What an optimal T2′ certificate looks like

Example 1: the molecule C₃H₄OSi (SMILES C=C1O[Si]1=C), in 6-31G

The molecule C₃H₄OSi (SMILES C=C1O[Si]1=C, with its heavy atoms numbered from the left). Its nuclei are fixed at these points, in Å:
C1 0.038 −0.464 −2.385
C2 −0.017 −0.177 −1.107
O 0.022 1.107 −0.452
Si −0.084 −0.111 0.705
C5 0.161 −0.271 2.437
H6 0.119 0.31 −3.132
H7 0.002 −1.484 −2.724
H8 −0.058 −1.233 2.874
H9 −0.151 0.567 3.047
We keep 26 electrons in 48 localized RHF/6-31G orbitals, and freeze 18 core electrons. Filled in Hartree–Fock: 1 = σ(C1–C2), 2 = π(C1–C2), 3 = σ(C1–H6), 4 = σ(C1–H7), 5 = σ(C2–O), 6 = σ(C2–Si), 7 = sp(O), 8 = p(O), 9 = σ(O–Si), 10 = σ(Si–C5), 11 = π(Si–C5), 12 = σ(C5–H8), 13 = σ(C5–H9). Empty: 14 = σ*(C1–C2), 15 = π*(C1–C2), 16 = σ*(C1–H6), 17 = σ*(C1–H7), 18 = σ*(C2–O), 19 = σ*(C2–Si), 20 = σ*(O–Si), 21 = σ*(Si–C5), 22 = π*(Si–C5), 23 = σ*(C5–H8), 24 = σ*(C5–H9). Outer (empty, and beyond the valence shells): 25–28 = s, px, py, pz on C1; 29–32 = s, px, py, pz on C2; 33–36 = s, px, py, pz on O; 37–40 = s, px, py, pz on Si; 41–44 = s, px, py, pz on C5; 45 = s on H6; 46 = s on H7; 47 = s on H8; 48 = s on H9.

H is the Hamiltonian in these orbitals, defined by its integrals rounded to doubles, and E₀ is its lowest singlet energy, in this finite basis and not the continuum. Energies are in millihartree, measured from the Hartree–Fock energy, rounded to −479.43366 hartree. Hartree–Fock means the solution that our iterations reach, which need not be the lowest. Bounds are proved, rounding errors included, and other numbers are only computed. The bounds are rounded outwards, and the windows between them come from the printed numbers. A solve can stop short of its optimum, usually by under 0.1 millihartree, so two solves of the same program can differ slightly.

A lower bound L comes from a semidefinite program that writes H − L as a sum of squares, plus terms that vanish at this electron number and spin. The P, Q and G conditions supply the squares O†O in which O is a sum of terms a_p a_q (P), of terms a†_p a†_q (Q), or of terms a†_p a_q and a constant (G). The T2′ condition supplies (C + u)†(C + u) + (C + v)(C + v)†, whose three-body parts cancel. Here C is a sum of cubic terms a†_p a_q a_r, and u and v are sums of single annihilators. We use the doublet part of T2′, in which C has spin ½ and is a sum of terms E_pq a_r, where E_pq = a†_p↑ a_q↑ + a†_p↓ a_q↓. The dual program minimizes the energy over one- and two-electron density matrices that give the vanishing terms a zero mean and no allowed square a negative one. No real state need have these relaxed density matrices. A square's mean is a quadratic form in its coefficients, so each condition says that this form's matrix has no negative eigenvalue. To write it, we normal-order the terms with respect to Hartree–Fock, and count distinct products of spin-orbital operators as orthonormal.

An upper bound comes from a trial state, for which we try two or more choices of orbitals and starting point, suggested by a rough solve with T2′, and keep the most promising. Apart from the bound, we compute the state's second-order perturbation correction, from a random sample of its terms if there are too many to sum. After the rough solve, each solve starts near the trial state's density matrices or from an earlier solution, so a relaxed value that hardly affects the lower bound can stay too close to the trial state's.

A selected-CI trial state of about 500,000 determinants in localized orbitals gives E₀ ≤ −471.0, and second-order perturbation theory would lower its energy by 28.5. P, Q and G give E₀ ≥ −681.4, so the window between the bounds is 210.4 wide. Adding T2′ gives E₀ ≥ −514.7, a window of 43.7.

Where the energy is. The pair energy of two occupied orbitals is the mean of the terms of H that move an electron from each into the empty orbitals.
pair (a selection) | in the trial state | relaxed, with P, Q and G | relaxed, with T2′ too
1,2: σ(C1–C2), π(C1–C2) | −18.2 | −25.2 | −19.9
2,2: π(C1–C2), π(C1–C2) | −24.3 | −29.0 | −25.3
3,3: σ(C1–H6), σ(C1–H6) | −17.3 | −24.3 | −18.6
5,5: σ(C2–O), σ(C2–O) | −17.8 | −23.9 | −18.7
6,6: σ(C2–Si), σ(C2–Si) | −15.3 | −24.9 | −17.2
10,11: σ(Si–C5), π(Si–C5) | −16.9 | −23.8 | −19.0
11,11: π(Si–C5), π(Si–C5) | −22.4 | −27.5 | −24.1

Where the slack is. The certificate isn't unique, since a conserved quantity such as N̂ times an annihilator can be moved between C and u and v. We move all of those out of C, which makes its coefficients traceless. A block's weight is the sum of its squared coefficients, its rank counts its orthogonal squares that weigh over 1 millihartree, and its slack is the mean of its squares in the trial state. The slacks add up to the window, apart from rounding. A spin multiplet of squares counts once in the rank, and in full in the weight. With T2′, the ranks can depend on how many squares our solver starts with, and need not be what the optimum requires. With P, Q and G alone:
block | rank | weight | slack
singlet P | 580 | 25000 | 19.26
triplet P | 443 | 48000 | 15.03
singlet Q | 44 | 3100 | 13.83
triplet Q | 10 | 710 | 2.13
singlet G | 441 | 55000 | 126.65
triplet G | 256 | 24000 | 33.47
With T2′:
block | rank | weight | slack
singlet P | 173 | 9800 | 0.60
triplet P | 137 | 7600 | 0.03
singlet Q | 6 | 590 | 0.27
triplet Q | 0 | under 1 | 0.00
singlet G | 31 | 4700 | 5.90
triplet G | 15 | 250 | 0.00
T2′ | 52 | 68000 | 36.82

Dressed annihilators. The Hartree–Fock state is annihilated by a_s if s is empty and by a†_s if s is filled. So call a_s the leading term of s, in u if s is empty and in v if it is filled. Let Z be the Gram matrix of the T2′ squares' coefficients, shared equally between the two spins, and let W be its block on the leading terms. Column s of Z W⁻¹ defines a square τ_s with the coefficient 1 on the leading term of s and 0 on the other leading terms. With no repulsion, W could be f − μ on the empty orbitals and μ − f on the filled ones, for the Fock matrix f and a Fermi level μ. The table compares them, for the valence orbitals and one outer orbital of each type. It then gives, in thousandths, the trial state's mean of the leading term's square alone (n_s or 1 − n_s, for one spin), its mean of τ_s, and the mean of τ_s at the relaxed density matrices of P, Q and G, where a negative value is a violation. We start the solver with each W_ss near |f_ss − μ|. We stop it once the bound has settled, so a W_ss that hardly affects the bound can still be well off its optimal value.
orbital (a selection) | f_ss | W_ss | leading term alone | τ_s | τ_s, relaxed
1 σ(C1–C2) | −921 | 549 | 10.4 | 1.47 | −11.6
2 π(C1–C2) | −421 | 144 | 40.2 | 3.01 | −7.0
3 σ(C1–H6) | −692 | 383 | 12.4 | 1.47 | −9.4
4 σ(C1–H7) | −698 | 387 | 12.3 | 1.33 | −9.0
5 σ(C2–O) | −924 | 561 | 17.9 | 2.24 | −11.7
6 σ(C2–Si) | −663 | 347 | 19.2 | 3.49 | −21.1
7 sp(O) | −793 | 409 | 8.9 | 2.12 | −7.0
8 p(O) | −523 | 183 | 16.6 | 3.74 | −6.4
9 σ(O–Si) | −828 | 471 | 14.2 | 2.29 | −10.3
10 σ(Si–C5) | −723 | 407 | 15.2 | 2.25 | −16.7
11 π(Si–C5) | −343 | 89 | 47.5 | 5.93 | −10.2
12 σ(C5–H8) | −692 | 390 | 12.6 | 1.39 | −9.6
13 σ(C5–H9) | −689 | 389 | 12.7 | 1.50 | −10.1
14 σ*(C1–C2) | 905 | 753 | 9.1 | 0.98 | −7.1
15 π*(C1–C2) | 241 | 166 | 41.5 | 3.39 | −21.9
16 σ*(C1–H6) | 650 | 537 | 9.4 | 0.83 | −3.6
17 σ*(C1–H7) | 647 | 534 | 9.4 | 0.78 | −3.3
18 σ*(C2–O) | 504 | 351 | 18.0 | 2.18 | −12.2
19 σ*(C2–Si) | 418 | 325 | 15.6 | 3.18 | −9.5
20 σ*(O–Si) | 295 | 221 | 12.6 | 2.97 | −9.7
21 σ*(Si–C5) | 430 | 335 | 15.7 | 2.85 | −9.2
22 π*(Si–C5) | 134 | 102 | 46.6 | 4.51 | −25.1
23 σ*(C5–H8) | 634 | 516 | 9.5 | 0.78 | −3.5
24 σ*(C5–H9) | 631 | 512 | 9.6 | 0.88 | −3.6
25 outer s(C1) | 1122 | 1018 | 1.0 | 0.24 | −0.7
26 outer px(C1) | 785 | 677 | 2.3 | 0.43 | −0.8
33 outer s(O) | 1830 | 1629 | 2.9 | 0.36 | −1.2
34 outer px(O) | 1238 | 1057 | 6.5 | 0.53 | −1.7
37 outer s(Si) | 320 | 287 | 1.6 | 0.94 | −0.8
38 outer px(Si) | 356 | 329 | 1.0 | 0.46 | −0.7
45 outer s(H6) | 858 | 750 | 1.0 | 0.23 | 0.0

Off the diagonal:
orbitals (a selection) | f_st | W_st
5,9 (occupied) | −246 | 208
5,7 (occupied) | −241 | 203
7,9 (occupied) | −235 | 201
5,6 (occupied) | −207 | 174
17,46 (empty) | 406 | 343
23,47 (empty) | 404 | 342
24,48 (empty) | 402 | 337
14,28 (empty) | −224 | −184

Double excitations. If the state has the amplitude t on the excitation i↑ j↓ → a↑ b↓, then to first order τ_a needs the term −t E_bj a_i and τ_i the term t E_jb a_a, in order to vanish on it. First-order perturbation theory with the diagonal of f gives t = −(ai|bj)/Δ, where Δ = f_aa + f_bb − f_ii − f_jj. The trial state's counterpart is ⟨a†_a↑ a†_b↓ a_j↓ a_i↑⟩.
i,j → a,b (a selection) | (ai|bj) | Δ | first-order t | trial state | coefficient in τ_a | in τ_i
1,1 → 14,14: σ(C1–C2), σ(C1–C2) → σ*(C1–C2), σ*(C1–C2) | 143 | 3652 | −0.039 | −0.046 | 0.046 | −0.042
1,2 → 14,15: σ(C1–C2), π(C1–C2) → σ*(C1–C2), π*(C1–C2) | 108 | 2488 | −0.043 | −0.044 | 0.049 | −0.044
2,2 → 15,15: π(C1–C2), π(C1–C2) → π*(C1–C2), π*(C1–C2) | 138 | 1324 | −0.104 | −0.154 | 0.151 | −0.170
2,8 → 15,15: π(C1–C2), p(O) → π*(C1–C2), π*(C1–C2) | −11 | 1426 | 0.008 | 0.028 | −0.035 | 0.025
3,3 → 45,45: σ(C1–H6), σ(C1–H6) → outer s(H6), outer s(H6) | 71 | 3100 | −0.023 | −0.024 | 0.023 | −0.018
4,4 → 17,17: σ(C1–H7), σ(C1–H7) → σ*(C1–H7), σ*(C1–H7) | 158 | 2690 | −0.059 | −0.078 | 0.073 | −0.060
4,4 → 46,46: σ(C1–H7), σ(C1–H7) → outer s(H7), outer s(H7) | 72 | 3100 | −0.023 | −0.024 | 0.024 | −0.019
5,5 → 18,18: σ(C2–O), σ(C2–O) → σ*(C2–O), σ*(C2–O) | 179 | 2856 | −0.063 | −0.078 | 0.077 | −0.080
5,6 → 18,19: σ(C2–O), σ(C2–Si) → σ*(C2–O), σ*(C2–Si) | 52 | 2509 | −0.021 | −0.023 | 0.029 | −0.026
6,6 → 19,19: σ(C2–Si), σ(C2–Si) → σ*(C2–Si), σ*(C2–Si) | 120 | 2162 | −0.056 | −0.081 | 0.084 | −0.077
7,7 → 35,35: sp(O), sp(O) → outer py(O), outer py(O) | 81 | 4370 | −0.019 | −0.024 | 0.026 | −0.016
8,5 → 15,18: p(O), σ(C2–O) → π*(C1–C2), σ*(C2–O) | −52 | 2192 | 0.024 | 0.024 | −0.030 | 0.031
8,8 → 34,34: p(O), p(O) → outer px(O), outer px(O) | 134 | 3522 | −0.038 | −0.039 | 0.042 | −0.015
9,9 → 20,20: σ(O–Si), σ(O–Si) → σ*(O–Si), σ*(O–Si) | 105 | 2246 | −0.047 | −0.053 | 0.051 | −0.059
10,10 → 21,21: σ(Si–C5), σ(Si–C5) → σ*(Si–C5), σ*(Si–C5) | 114 | 2306 | −0.049 | −0.062 | 0.057 | −0.060
10,11 → 21,22: σ(Si–C5), π(Si–C5) → σ*(Si–C5), π*(Si–C5) | 79 | 1630 | −0.048 | −0.052 | 0.052 | −0.059
11,10 → 21,22: π(Si–C5), σ(Si–C5) → σ*(Si–C5), π*(Si–C5) | 19 | 1630 | −0.012 | −0.026 | 0.014 | −0.033
11,11 → 22,22: π(Si–C5), π(Si–C5) → π*(Si–C5), π*(Si–C5) | 107 | 954 | −0.112 | −0.168 | 0.157 | −0.201
12,12 → 47,47: σ(C5–H8), σ(C5–H8) → outer s(H8), outer s(H8) | 71 | 3196 | −0.022 | −0.023 | 0.024 | −0.017
13,13 → 48,48: σ(C5–H9), σ(C5–H9) → outer s(H9), outer s(H9) | 71 | 3200 | −0.022 | −0.022 | 0.023 | −0.017

Other terms. These are the largest coefficients of E_pq a_r in some of the τ_s. Before each we give the integral (sr|pq), to which its product with a†_s contributes.

τ_2, led by π(C1–C2):
p,q,r | (sr|pq) | coefficient
26,26,15: outer px(C1), outer px(C1), π*(C1–C2) | 97 | −0.24
17,17,15: σ*(C1–H7), σ*(C1–H7), π*(C1–C2) | 104 | −0.21
16,16,15: σ*(C1–H6), σ*(C1–H6), π*(C1–C2) | 104 | −0.21
4,4,15: σ(C1–H7), σ(C1–H7), π*(C1–C2) | 106 | −0.21
3,3,15: σ(C1–H6), σ(C1–H6), π*(C1–C2) | 108 | −0.21
25,25,15: outer s(C1), outer s(C1), π*(C1–C2) | 78 | −0.18
28,28,15: outer pz(C1), outer pz(C1), π*(C1–C2) | 71 | −0.18
26,26,2: outer px(C1), outer px(C1), π(C1–C2) | 376 | −0.17

τ_18, led by σ*(C2–O):
p,q,r | (sr|pq) | coefficient
7,7,5: sp(O), sp(O), σ(C2–O) | −176 | −0.10
5,5,18: σ(C2–O), σ(C2–O), σ*(C2–O) | 666 | 0.10
8,8,5: p(O), p(O), σ(C2–O) | −157 | −0.09
18,18,18: σ*(C2–O), σ*(C2–O), σ*(C2–O) | 659 | 0.08
7,7,7: sp(O), sp(O), sp(O) | 22 | 0.08
18,5,5: σ*(C2–O), σ(C2–O), σ(C2–O) | 179 | 0.08
9,9,5: σ(O–Si), σ(O–Si), σ(C2–O) | −149 | −0.08
1,1,5: σ(C1–C2), σ(C1–C2), σ(C2–O) | 108 | 0.08

How the squares rebuild H. The term a†_s↑ a†_p↓ a_q↓ a_r↑ has the coefficient (sr|pq) in H. The T2′ squares supply it through products of a cubic term with a single operator from u or v, which can carry any of the four indices, and through products of two cubic terms. Up to rounding, the parts in each row add up to the integral.
integral (a selection) | value | single s | single r | single p | single q | two cubic terms | P | Q and G
(1,2|1,2) | 66 | 21 | 4 | 21 | 4 | 6 | 0 | 9
(1,2|14,15) | 48 | 15 | 8 | 11 | 8 | 6 | 0 | 0
(2,8|2,15) | −27 | −6 | 0 | −6 | −8 | −4 | 0 | −3
(3,45|16,45) | −72 | −12 | −23 | 1 | −23 | 1 | −15 | −1
(4,17|4,17) | 158 | 24 | 42 | 24 | 42 | −6 | 16 | 17
(5,7|18,7) | −33 | 1 | −12 | −4 | −11 | −3 | 0 | −4
(5,18|5,18) | 179 | 39 | 29 | 39 | 29 | 7 | 1 | 36
(7,8|7,8) | 93 | 14 | 4 | 14 | 4 | 0 | 0 | 58
(7,8|33,34) | 70 | 22 | 11 | 7 | 22 | 7 | 0 | 0
(13,48|24,48) | −73 | −12 | −24 | 1 | −23 | 1 | −15 | −1
(23,47|23,47) | 86 | −4 | −8 | −4 | −8 | −6 | 115 | 0
(24,48|24,48) | 86 | −4 | −8 | −4 | −8 | −6 | 117 | 0

Example 2: methylketene, in 6-31G

The definitions and methods carry over from above, with every symbol now referring to this example.

Methylketene (C₃H₄O, SMILES CC=C=O, with its heavy atoms numbered from the left). Its nuclei are fixed at these points, in Å:
C1 −0.331 1.676 0
C2 0.558 0.461 0
C3 0.125 −0.757 0
O −0.261 −1.857 0
H5 −1.377 1.384 0
H6 −0.137 2.284 0.883
H7 −0.137 2.284 −0.883
H8 1.623 0.625 0
We keep 22 electrons in 40 localized RHF/6-31G orbitals, and freeze 8 core electrons. Filled in Hartree–Fock: 1 = σ(C1–C2), 2 = σ(C1–H5), 3 = σ(C1–H6), 4 = σ(C1–H7), 5 = σ(C2–C3), 6 = πz(C2–C3), 7 = σ(C2–H8), 8 = σ(C3–O), 9 = π(C3–O), 10 = sp(O), 11 = pz(O). Empty: 12 = σ*(C1–C2), 13 = σ*(C1–H5), 14 = σ*(C1–H6), 15 = σ*(C1–H7), 16 = σ*(C2–C3), 17 = πz*(C2–C3), 18 = σ*(C2–H8), 19 = σ*(C3–O), 20 = π*(C3–O). Outer (empty, and beyond the valence shells): 21–24 = s, px, py, pz on C1; 25–28 = s, px, py, pz on C2; 29–32 = s, px, py, pz on C3; 33–36 = s, px, py, pz on O; 37 = s on H5; 38 = s on H6; 39 = s on H7; 40 = s on H8.

Energies are in millihartree, measured from the Hartree–Fock energy, rounded to −190.66723 hartree.

A selected-CI trial state of about 500,000 determinants in localized orbitals gives E₀ ≤ −411.7, and second-order perturbation theory would lower its energy by 15.4. P, Q and G give E₀ ≥ −562.7, so the window between the bounds is 151.0 wide. Adding T2′ gives E₀ ≥ −432.2, a window of 20.5.

Where the energy is.
pair (a selection) | in the trial state | relaxed, with P, Q and G | relaxed, with T2′ too
1,1: σ(C1–C2), σ(C1–C2) | −13.8 | −21.0 | −14.5
2,2: σ(C1–H5), σ(C1–H5) | −18.0 | −23.8 | −18.7
3,3: σ(C1–H6), σ(C1–H6) | −18.0 | −23.9 | −18.8
5,6: σ(C2–C3), πz(C2–C3) | −18.3 | −25.3 | −19.5
6,6: πz(C2–C3), πz(C2–C3) | −19.6 | −24.6 | −20.2
7,7: σ(C2–H8), σ(C2–H8) | −17.6 | −24.9 | −18.5
8,9: σ(C3–O), π(C3–O) | −22.0 | −27.0 | −23.0
9,9: π(C3–O), π(C3–O) | −23.6 | −26.9 | −24.3
9,11: π(C3–O), pz(O) | −26.1 | −33.3 | −27.6

Where the slack is. With P, Q and G alone:
block | rank | weight | slack
singlet P | 407 | 22000 | 13.73
triplet P | 311 | 43000 | 12.68
singlet Q | 35 | 3100 | 9.97
triplet Q | 7 | 880 | 2.71
singlet G | 316 | 50000 | 87.10
triplet G | 182 | 21000 | 24.68
With T2′:
block | rank | weight | slack
singlet P | 147 | 9700 | 0.28
triplet P | 113 | 7800 | 0.02
singlet Q | 4 | 370 | 0.11
triplet Q | 0 | under 1 | 0.00
singlet G | 26 | 3800 | 2.70
triplet G | 13 | 240 | 0.00
T2′ | 43 | 62000 | 17.32

Dressed annihilators.
orbital (a selection) | f_ss | W_ss | leading term alone | τ_s | τ_s, relaxed
1 σ(C1–C2) | −746 | 429 | 15.0 | 1.34 | −15.8
2 σ(C1–H5) | −674 | 394 | 13.1 | 0.79 | −7.7
3 σ(C1–H6) | −668 | 390 | 13.2 | 0.85 | −7.1
4 σ(C1–H7) | −668 | 390 | 13.2 | 0.85 | −7.1
5 σ(C2–C3) | −974 | 613 | 11.7 | 0.90 | −12.6
6 πz(C2–C3) | −436 | 159 | 30.3 | 1.85 | 4.6
7 σ(C2–H8) | −704 | 411 | 13.9 | 1.04 | −11.4
8 σ(C3–O) | −1348 | 946 | 10.1 | 0.48 | −5.5
9 π(C3–O) | −581 | 292 | 32.5 | 1.37 | −12.7
10 sp(O) | −854 | 485 | 8.6 | 0.69 | −6.2
11 pz(O) | −566 | 246 | 19.2 | 1.30 | 1.7
12 σ*(C1–C2) | 626 | 464 | 12.0 | 0.89 | −7.7
13 σ*(C1–H5) | 627 | 490 | 10.2 | 0.46 | −2.6
14 σ*(C1–H6) | 625 | 492 | 10.3 | 0.48 | −3.2
15 σ*(C1–H7) | 625 | 492 | 10.3 | 0.48 | −3.2
16 σ*(C2–C3) | 969 | 782 | 9.0 | 0.58 | −6.0
17 πz*(C2–C3) | 296 | 197 | 38.0 | 1.66 | −26.4
18 σ*(C2–H8) | 645 | 497 | 10.0 | 0.57 | −2.8
19 σ*(C3–O) | 852 | 658 | 11.6 | 0.61 | −6.0
20 π*(C3–O) | 242 | 111 | 31.1 | 2.13 | −4.9
21 outer s(C1) | 1418 | 1268 | 0.5 | 0.09 | −0.1
22 outer px(C1) | 802 | 696 | 1.7 | 0.23 | −0.4
33 outer s(O) | 2081 | 1845 | 3.0 | 0.15 | −0.5
34 outer px(O) | 1275 | 1049 | 3.6 | 0.23 | −1.0
37 outer s(H5) | 886 | 765 | 1.2 | 0.13 | 0.0

Off the diagonal:
orbitals (a selection) | f_st | W_st
8,10 (occupied) | −289 | 254
6,11 (occupied) | −124 | 105
1,5 (occupied) | −109 | 95
1,2 (occupied) | −105 | 90
18,40 (empty) | 410 | 340
14,38 (empty) | 405 | 343
31,33 (empty) | 337 | 327
16,19 (empty) | 294 | 268

Double excitations.
i,j → a,b (a selection) | (ai|bj) | Δ | first-order t | trial state | coefficient in τ_a | in τ_i
1,1 → 12,12: σ(C1–C2), σ(C1–C2) → σ*(C1–C2), σ*(C1–C2) | 150 | 2744 | −0.055 | −0.070 | 0.071 | −0.060
2,2 → 13,13: σ(C1–H5), σ(C1–H5) → σ*(C1–H5), σ*(C1–H5) | 158 | 2602 | −0.061 | −0.082 | 0.078 | −0.065
2,2 → 37,37: σ(C1–H5), σ(C1–H5) → outer s(H5), outer s(H5) | 75 | 3120 | −0.024 | −0.026 | 0.026 | −0.019
3,3 → 14,14: σ(C1–H6), σ(C1–H6) → σ*(C1–H6), σ*(C1–H6) | 157 | 2586 | −0.061 | −0.082 | 0.078 | −0.065
3,3 → 38,38: σ(C1–H6), σ(C1–H6) → outer s(H6), outer s(H6) | 75 | 3114 | −0.024 | −0.026 | 0.024 | −0.018
5,5 → 16,16: σ(C2–C3), σ(C2–C3) → σ*(C2–C3), σ*(C2–C3) | 143 | 3886 | −0.037 | −0.044 | 0.045 | −0.041
5,6 → 16,17: σ(C2–C3), πz(C2–C3) → σ*(C2–C3), πz*(C2–C3) | 103 | 2675 | −0.039 | −0.043 | 0.046 | −0.043
6,6 → 17,17: πz(C2–C3), πz(C2–C3) → πz*(C2–C3), πz*(C2–C3) | 126 | 1464 | −0.086 | −0.119 | 0.125 | −0.142
6,11 → 17,17: πz(C2–C3), pz(O) → πz*(C2–C3), πz*(C2–C3) | −9 | 1594 | 0.006 | 0.025 | −0.032 | 0.025
7,7 → 18,18: σ(C2–H8), σ(C2–H8) → σ*(C2–H8), σ*(C2–H8) | 156 | 2698 | −0.058 | −0.077 | 0.072 | −0.059
7,7 → 40,40: σ(C2–H8), σ(C2–H8) → outer s(H8), outer s(H8) | 69 | 3106 | −0.022 | −0.023 | 0.020 | −0.019
8,8 → 19,19: σ(C3–O), σ(C3–O) → σ*(C3–O), σ*(C3–O) | 176 | 4400 | −0.040 | −0.045 | 0.040 | −0.047
8,9 → 19,20: σ(C3–O), π(C3–O) → σ*(C3–O), π*(C3–O) | 126 | 3023 | −0.042 | −0.042 | 0.038 | −0.046
9,9 → 20,20: π(C3–O), π(C3–O) → π*(C3–O), π*(C3–O) | 152 | 1646 | −0.092 | −0.114 | 0.102 | −0.125
11,8 → 17,19: pz(O), σ(C3–O) → πz*(C2–C3), σ*(C3–O) | −86 | 3062 | 0.028 | 0.027 | −0.028 | 0.033
11,9 → 17,20: pz(O), π(C3–O) → πz*(C2–C3), π*(C3–O) | −86 | 1685 | 0.051 | 0.048 | −0.053 | 0.061
11,11 → 17,17: pz(O), pz(O) → πz*(C2–C3), πz*(C2–C3) | 78 | 1724 | −0.045 | −0.047 | 0.051 | −0.064
11,11 → 36,36: pz(O), pz(O) → outer pz(O), outer pz(O) | 124 | 3644 | −0.034 | −0.035 | 0.039 | −0.017

Other terms.

τ_9, led by π(C3–O):
p,q,r | (sr|pq) | coefficient
10,10,20: sp(O), sp(O), π*(C3–O) | −202 | 0.20
34,34,20: outer px(O), outer px(O), π*(C3–O) | −143 | 0.15
35,35,20: outer py(O), outer py(O), π*(C3–O) | −118 | 0.14
11,11,20: pz(O), pz(O), π*(C3–O) | −142 | 0.14
36,36,20: outer pz(O), outer pz(O), π*(C3–O) | −127 | 0.14
9,20,20: π(C3–O), π*(C3–O), π*(C3–O) | 152 | −0.12
33,33,20: outer s(O), outer s(O), π*(C3–O) | −121 | 0.12
34,34,9: outer px(O), outer px(O), π(C3–O) | 537 | −0.11

τ_17, led by πz*(C2–C3):
p,q,r | (sr|pq) | coefficient
10,10,11: sp(O), sp(O), pz(O) | 164 | 0.18
8,8,6: σ(C3–O), σ(C3–O), πz(C2–C3) | −130 | −0.17
19,19,6: σ*(C3–O), σ*(C3–O), πz(C2–C3) | −124 | −0.17
11,11,11: pz(O), pz(O), pz(O) | 140 | 0.16
20,20,6: π*(C3–O), π*(C3–O), πz(C2–C3) | −97 | −0.15
9,9,6: π(C3–O), π(C3–O), πz(C2–C3) | −87 | −0.14
11,11,6: pz(O), pz(O), πz(C2–C3) | −81 | −0.14
10,10,6: sp(O), sp(O), πz(C2–C3) | −70 | −0.13

How the squares rebuild H.
integral (a selection) | value | single s | single r | single p | single q | two cubic terms | P | Q and G
(2,13|2,13) | 158 | 25 | 41 | 25 | 41 | −5 | 14 | 16
(2,37|13,37) | −74 | −14 | −22 | 1 | −25 | 3 | −16 | −1
(4,39|15,39) | −74 | −13 | −22 | 1 | −25 | 2 | −15 | −1
(8,9|8,9) | 79 | 23 | 8 | 23 | 8 | 7 | 0 | 8
(8,11|33,36) | 49 | 16 | 12 | 4 | 9 | 9 | 0 | 0
(8,19|8,19) | 176 | 42 | 30 | 42 | 30 | −1 | 1 | 34
(9,10|20,10) | −55 | 0 | −21 | −4 | −23 | −4 | 0 | −3
(10,11|10,11) | 96 | 24 | 6 | 24 | 6 | −1 | 0 | 37
(10,11|10,17) | 43 | 14 | 1 | 14 | 7 | 4 | 0 | 3
(10,11|33,36) | 70 | 31 | 15 | 4 | 14 | 6 | 0 | 0
(15,39|15,39) | 84 | −3 | −12 | −3 | −12 | −4 | 117 | 0
(18,40|18,40) | 85 | −3 | −16 | −3 | −16 | −4 | 126 | 1